Magnetization steps of spins 1 on a pair of butterflies linked at the bodies

All 8 sites have spin s = 1. H = Σ J Sᵢ·Sⱼ over 12 bonds:
J = 2 on 1–5, 2–6
J = 1 on 1–2, 1–3, 1–4, 2–3, 2–4, 5–6, 5–7, 5–8, 6–7, 6–8
Bound the lowest energy E(S) of each total spin. With M the total Sᶻ, which M are provably the ground state's in H − hM?

Bounds on E(S) are rounded outwards (lower ones down, upper ones up). Gaps, steps and percentages come from the printed numbers.

The polarized state has E(8) = 10×1 + 2×2 = 14. A magnon Σ uᵢS⁻ᵢ lowers this by ε if εuᵢ = Σⱼ J sⱼ(uᵢ − uⱼ). Here Σⱼ J sⱼ is 5 on {1,2,5,6} and 2 on {3,4,7,8}, which leads to ε(ε − 2)²(ε − 4)²(ε − 8)(ε² − 8ε + 8) = 0. The largest ε is 8. With each spin split into 2s spins 1/2, magnons are bosons whose hard cores and SᶻSᶻ repulsion (J > 0) only raise the energy, so E(8 − k) ≥ 14 − 8k, and ε is the saturation field. A mode with this ε has u = 1 on {1,6} and −1 on {2,5}, and 0 elsewhere.

For S = 4, split H − 2.5M into solvable pieces, whose minima add up to a lower bound. S(A) sums the spins on the sites A, and a ⊗ b → c gives the sizes of two spins and of their sum. M′ is a piece's own M:
  2 S₁·S₅ − 0.5M′ is least at 1 ⊗ 1 → 0: 2×(−2) − 0.5×0 = −4; likewise S₂·S₆
  0.5 S₁·S(3,4) − M′ is least at 1 ⊗ 2 → 1: 0.5×(−3) − 1×1 = −2.5; likewise S₂·S(3,4), S₅·S(7,8) and S₆·S(7,8)
  0.25 S(1,2,3)² − 0.5M′ is least at spin 0: 0.25×0 − 0.5×0 = 0; likewise S(1,2,4)², S(5,6,7)² and S(5,6,8)²
Bonds in several pieces get their full J: 2×0.5 = 1 on 1–2, 1–3 (and bonds equivalent by symmetry). The pieces' fields total 1 + 3×0.5 = 2.5 on 1, 2, 5, 6; 2×1 + 0.5 = 2.5 on 3, 4, 7, 8. Subtract the squares' s(s+1) terms, 6. The sum is −2×4 − 4×2.5 − 6 = −24, so at M = S, E(S) ≥ −24 + 2.5S.

A moment bound minimizes ⟨H⟩ requiring only ⟨O†O⟩ ≥ 0 for spin polynomials O of a given degree (at degree 3, scalars and vectors on connected sites), and that S² acts as S(S+1) in the moments used. From degree 2 it also uses two facts about a sector's lowest state: ⟨[H, Sᵢ·Sⱼ×Sₖ]⟩ = 0, and ⟨[O, [H, O]]⟩ ≥ 0 for O = Σ c Sᵢ·Sⱼ. At S = 4 the sizes are 7 (<0.1 s), 67 (<0.1 s) and 232 (0.2 s) moments. Certified bounds on E(S), with the pieces retuned for each S:
S | multiplets | magnons ≥ | pieces ≥ | degree 1 ≥ | degree 2 ≥ | degree 3 ≥ | trial ≤
7 | 7 | 6.000 | 5.500 | −4.333 | 5.797 | 5.999 | 6.000
6 | 28 | −2.000 | −3.000 | −9.161 | −0.937 | −0.732 | −0.730
5 | 76 | −10.000 | −8.500 | −12.501 | −6.202 | −5.918 | −5.901
4 | 154 | −18.000 | −14.000 | −15.001 | −9.978 | −9.862 | −9.848
3 | 238 | −26.000 | −16.500 | −17.001 | −11.922 | −11.699 | −11.606
2 | 280 | −34.000 | −18.000 | −18.501 | −13.215 | −13.055 | −13.019
1 | 232 | −42.000 | −18.000 | −19.501 | −13.978 | −13.872 | −13.858
0 | 91 | −50.000 | −18.000 | −20.001 | −14.318 | −14.250 | −14.249

Relative to the spectrum's width, about 14 + 14.249 = 28.249, the worst gaps to the trial energies are 127% for magnons (at S = 0), 18% for pieces (at S = 2), 37% for degree 1 (at S = 7), 1.1% for degree 2 (at S = 3) and 0.33% for degree 3 (at S = 3).

M = S is lowest wherever its trial energy − hS is below the lower bound − hS′ of every other spin S′. That proves these steps below saturation:
  M = 0 between h = 0 and −13.872 + 14.249 = 0.377
  M = 1 between h = −13.858 + 14.25 = 0.392 and −13.055 + 13.858 = 0.803
  M = 2 between h = −13.019 + 13.872 = 0.853 and −11.699 + 13.019 = 1.32
  M = 3 between h = −11.606 + 13.055 = 1.449 and −9.862 + 11.606 = 1.744
  M = 4 between h = −9.848 + 11.699 = 1.851 and −5.918 + 9.848 = 3.93
  M = 5 between h = −5.901 + 9.862 = 3.961 and −0.732 + 5.901 = 5.169
  M = 6 between h = −0.73 + 5.918 = 5.188 and 6 + 0.73 = 6.73
  M = 7 between h = 6 + 0.732 = 6.732 and 14 − 6 = 8
The widest of these, at 1/2 of the full M, spans 26% of the saturation field.